Anisotropic two-photon Rabi model with a Kerr term: lowest level of a sector

A doublet (σz = ±1, σ₊ = σ₋† = |↑⟩⟨↓|) couples to an untruncated oscillator a. In units of a's quantum,
H = a†a + 0.25σz + 0.05a†²a² + 0.1(a²σ₊ + a†²σ₋) + 0.3(a†²σ₊ + a²σ₋).
Enclose the lowest energy E among the states that H connects to |0,↓⟩ (no quanta).

Bounds are rounded outwards (lower ones down, upper ones up). Gaps, misses and percentage errors come from the printed numbers.

a²σ₊ annihilates |0,↓⟩, and a†²σ₊ and a†²σ₋ alternately generate |0,↓⟩, |2,↑⟩, |4,↓⟩, |6,↑⟩, |8,↓⟩, …. In this chain d(n) = ⟨n|H|n⟩ and β(n) = ⟨n−1|H|n⟩², counting sites from 0.
|4j,↓⟩: d(2j) = 4j − 0.25 + 0.05(4j)(4j−1) = 0.8j² + 3.8j − 0.25, β(2j) = 0.01(4j)(4j−1).
|4j+2,↑⟩: d(2j+1) = (4j+2) + 0.25 + 0.05(4j+2)(4j+1) = 0.8j² + 4.6j + 2.35, β(2j+1) = 0.09(4j+2)(4j+1).
Thus d = −0.25, 2.35, 4.35, 7.75, 10.55, 14.75, 18.35, 23.35, … and β = 0, 0.18, 0.12, 2.7, 0.56, 8.1, 1.32, 16.38, ….

For any weight q > 0, a link can lower the energy by at most qψ(n)² + (β/q)ψ(n−1)², by a completed square. So H ≥ diag R, with R(n) = d(n) − q(n) − β(n+1)/q(n+1) and q(0) = 0. The weights q(2j) = 4j and q(2j+1) = 1.25(4j+2) give
R(2j) = 0.8j² + 3.8j − 0.25 − 4j − 0.072(4j+1) = 0.8j² − 0.488j − 0.322,
R(2j+1) = 0.8j² + 4.6j + 2.35 − 1.25(4j+2) − 0.01(4j+3) = 0.8j² − 0.44j − 0.18.
So R = −0.322, −0.18, −0.01, 0.18, 1.902, … and E ≥ R(0) = −0.322.

Now keep sites 0 to 3 exact. For the tail, q(2j) = 4j and q(2j+1) = 4j+2 give
R(2j) = 0.8j² + 3.8j − 0.25 − 4j − 0.09(4j+1) = 0.8j² − 0.56j − 0.34,
R(2j+1) = 0.8j² + 4.6j + 2.35 − (4j+2) − 0.01(4j+3) = 0.8j² + 0.56j + 0.32.
Beyond site 3, R(n) ≥ R(4) = 1.74 ≥ x = −0.3183, so there the pivots of H − x, eliminated inwards by p(n) = d(n) − x − β(n+1)/p(n+1), are at least q(n). From q(4) = 8, rounding down:
p(3): 8.0683 − 0.56/8 → 7.9983
p(2): 4.6683 − 2.7/7.9983 → 4.3307
p(1): 2.6683 − 0.12/4.3307 → 2.6405
p(0): 0.0683 − 0.18/2.6405 → 0.0001
All are positive, so E ≥ −0.3183. The state ψ = (100, −16, 1) has Σψ² = 10257 and Σdψ² = −2500 + 601.6 + 4.35 = −1894.05, and the links subtract 2(1600√0.18 + 16√0.12) ≥ 1368.7, so ⟨H⟩ ≤ (−1894.05 − 1368.7)/10257 ≤ −0.318.

The coupling lowers the level by S = d(0) − E ≈ 0.0682. Each row is a separate certificate, whose pivots keep more digits than the worked ones.
last site kept | lower (pivots) | upper (chain cut there) | gap/S | time
1 | −0.31823 | −0.31747 | 0.011 | 3 ms
2 | −0.318189 | −0.318119 | 0.0010 | 3 ms
3 | −0.31816994 | −0.31816946 | 7.0e-6 | 3 ms
4 | −0.318169841 | −0.318169812 | 4.3e-7 | 3 ms

The bound −0.322 misses by 5.6% of S, of which 94.7% is ⟨R⟩ − R(0) and 5.3% the dropped squares. Uncertified, ⟨a†a⟩ ≈ 0.0510 and ⟨σz⟩ ≈ −0.950.

Second-order perturbation theory about site 0 gives −0.25 − 0.18/2.6 ≈ −0.31923, which is too low by 1.6% of S. Fourth order adds (0.18/2.6²)(0.18/2.6 − 0.12/4.6) ≈ 0.00115, and the sum, −0.31808, is too high by 0.13% of S. Without the odd links (rotating-wave approximation) the lowest level is the unpaired |0,↓⟩, at −0.25, which is too high by 100% of S.

With the couplings scaled by λ, new round weights, and the miss and S taken from each row's upper bound:
λ | bound from the least R | E | its miss/S
0.25 | −0.254500 | [−0.254323, −0.254322] | 4.1%
0.5 | −0.268000 | [−0.267238, −0.267237] | 4.4%
1.5 | −0.4120 | [−0.4010, −0.4009] | 7.4%
2 | −0.5380 | [−0.5140, −0.5139] | 9.1%
3 | −1.010 | [−0.853, −0.852] | 26%